The C3–C1 spin correlation in cyclopropenone from density matrices under an energy cap

Cyclopropenone, C₃H₂O, is the planar ring C(O)–CH–CH, numbered 1 to 3 in that order, with O4 on C1. The ring atoms lie on a circle in the yz plane, with z pointing from its centre to C1 and numbers increasing from +z towards +y, and outside bonds are radial. Its bonds, and their symmetric copies, are C1–C2 = 1.44, C2–C3 = 1.35, C1–O4 = 1.20 and C–H = 1.09 Å. Ĥ is the Coulomb Hamiltonian of 4 π electrons (24 more are frozen) in 4 orbitals: π₁² π₂² of Hartree–Fock (RHF) in cc-pVDZ, and the 2 virtual π combinations closest to the STO-3G space. Its rounded integrals define a finite-basis problem, not the continuum one. Energies are in mEh, with totals counted from E(RHF) = −189.548 Eh. The Fock levels are π₁ −575 (38% on C1), π₂ −414 (42% on O4), π₃ 231 (50% each on C2 and C3) and π₄ 307 (62% on C1). Percentages are uncertified weights of orbitals on atoms and, below, of vectors in excitations i → a of the RHF determinant (only the largest are listed).

ψ is the lowest of 12 ¹A₁ states (in C₂v), and A is the C3–C1 spin correlation, the scalar product of the π spins on the two atoms, averaged over its C₂v images. Operators are projected on these states. Atomic orbitals are the valence STO-3G functions, projected on the active orbitals and Löwdin-orthogonalized. Enclose ⟨A⟩ in ψ by semidefinite programs over the 53 elements of the one- and two-electron density matrices, given the electron number N, the spin S and an upper bound U on the energy. Bounds are rounded outwards. Widths are taken from the printed bounds; other table entries, intermediate steps and diagnostics use unrounded values.

On the ¹A₁ states, verified factorizations give A₋ = −0.375 ≤ A ≤ A₊ = 0. Every state has ⟨O†O⟩ ≥ 0 for O ~ aa (D), a†a† (Q) and a†a (G), and ⟨O†O + OO†⟩ ≥ 0 for aaa (T1) and a†aa (T2). For O ~ a†a that keep its spin and spatial symmetry, the eigenstate ψ also obeys 3 Brillouin equations ⟨[Ĥ, O]⟩ = 0 (B) and, being the lowest, stability, ⟨[O†, [Ĥ, O]]⟩ ≥ 0 (St). So ⟨A⟩ lies between the extremes of A over all density matrices that pass these tests and have ⟨Ĥ⟩ ≤ U; no gap is needed. With U = −37.80, from full CI, verified dual solutions give these intervals, whose widths are in units of 0.00874, the distance from RHF's −0.06430 to the uncertified true −0.05556:
conditions | largest block | seconds | energy ≥ | ⟨A⟩ | width
D and occupations ≤ 2 | 7 | 0.030 | −671 | [−0.573, 0.167] | 85
DQ | 7 | 0.032 | −45.8 | [−0.093, −0.025] | 7.8
DQG | 10 | 0.058 | −38.9 | [−0.072, −0.047] | 2.9
DQG + B | 10 | 0.063 | −38.9 | [−0.067, −0.051] | 1.8
DQG + T1 + T2 | 36 | 0.19 | −37.803 | [−0.05606, −0.05506] | 0.11
DQG + T1 + T2 + B | 36 | 0.16 | −37.803 | [−0.05588, −0.05524] | 0.073

B removes 36% of the DQG width. It cannot raise the energy bound, since the relaxed set is closed under orbital rotations. T1 and T2 take the distance from that bound to U from 1.1 to 0.003, for which a square-root law predicts a width of 0.025×√(0.003/1.1) ≈ 0.0013; it is 0.001. Keeping occupations between 0 and 2, DQG + B gives [−0.085, −0.048] without D, [−0.081, −0.050] without Q and [−0.080, −0.034] without G.

On states of this N and S, with the squares O†O sorted by O's spin, the DQG certificates read, with rounded multipliers, A + 0.072 ⪰ 0.00580(U − Ĥ) + squares, whose mean in ψ includes 44% from triplet G, 29% from singlet D and 17% from singlet Q; and −0.047 − A ⪰ 0.00518(U − Ĥ) + squares, whose mean in ψ includes 33% from singlet G, 32% from triplet G and 27% from singlet D. DQG's extreme one-electron density matrices (uncertified) differ most in:
element | at the minimum | in ψ | at the maximum
π₂–π₄ | 0.010 | 0.063 | 0.108
π₁–π₄ | 0.032 | 0.018 | 0.008
π₂ | 1.948 | 1.946 | 1.935
π₄ | 0.037 | 0.036 | 0.044
The minimum has |⟨[Ĥ, O]⟩| = 51 for the rotation of π₂ into π₄, and a violated doublet T2 condition, led by a†(π₃) a(π₃) a(π₂). The maximum has |⟨[Ĥ, O]⟩| = 49 for the rotation of π₂ into π₄, and a violated doublet T2 condition, led by a†(π₃) a(π₃) a(π₂).

Looser caps give these intervals, beside the extremes over genuine states under the same cap:
cap U | all ¹A₁ states (uncertified) | DQG | DQG + B | DQG + B + St
none | – | [−0.501, 0.094] | [−0.501, 0.094] | [−0.500, 0.086]
0 (RHF) | [−0.136, −0.007] | [−0.144, −0.004] | [−0.119, −0.013] | [−0.119, −0.018]
−36.7 (CISD) | [−0.067, −0.045] | [−0.077, −0.042] | [−0.070, −0.048] | [−0.070, −0.048]
−37.80 (full CI) | [−0.05606, −0.05507] | [−0.072, −0.047] | [−0.067, −0.051] | [−0.067, −0.051]

Under the RHF cap, DQG + B gives a narrower interval than perfect knowledge of which density matrices belong to states would. The RHF value, −0.064299, is first excluded by DQG + T1 + T2, and DQG + T1 + T2 + B proves that correlation in this space raises ⟨A⟩ by 0.00841 to 0.00906. ⟨A⟩ is negative, as DQ is the first to prove.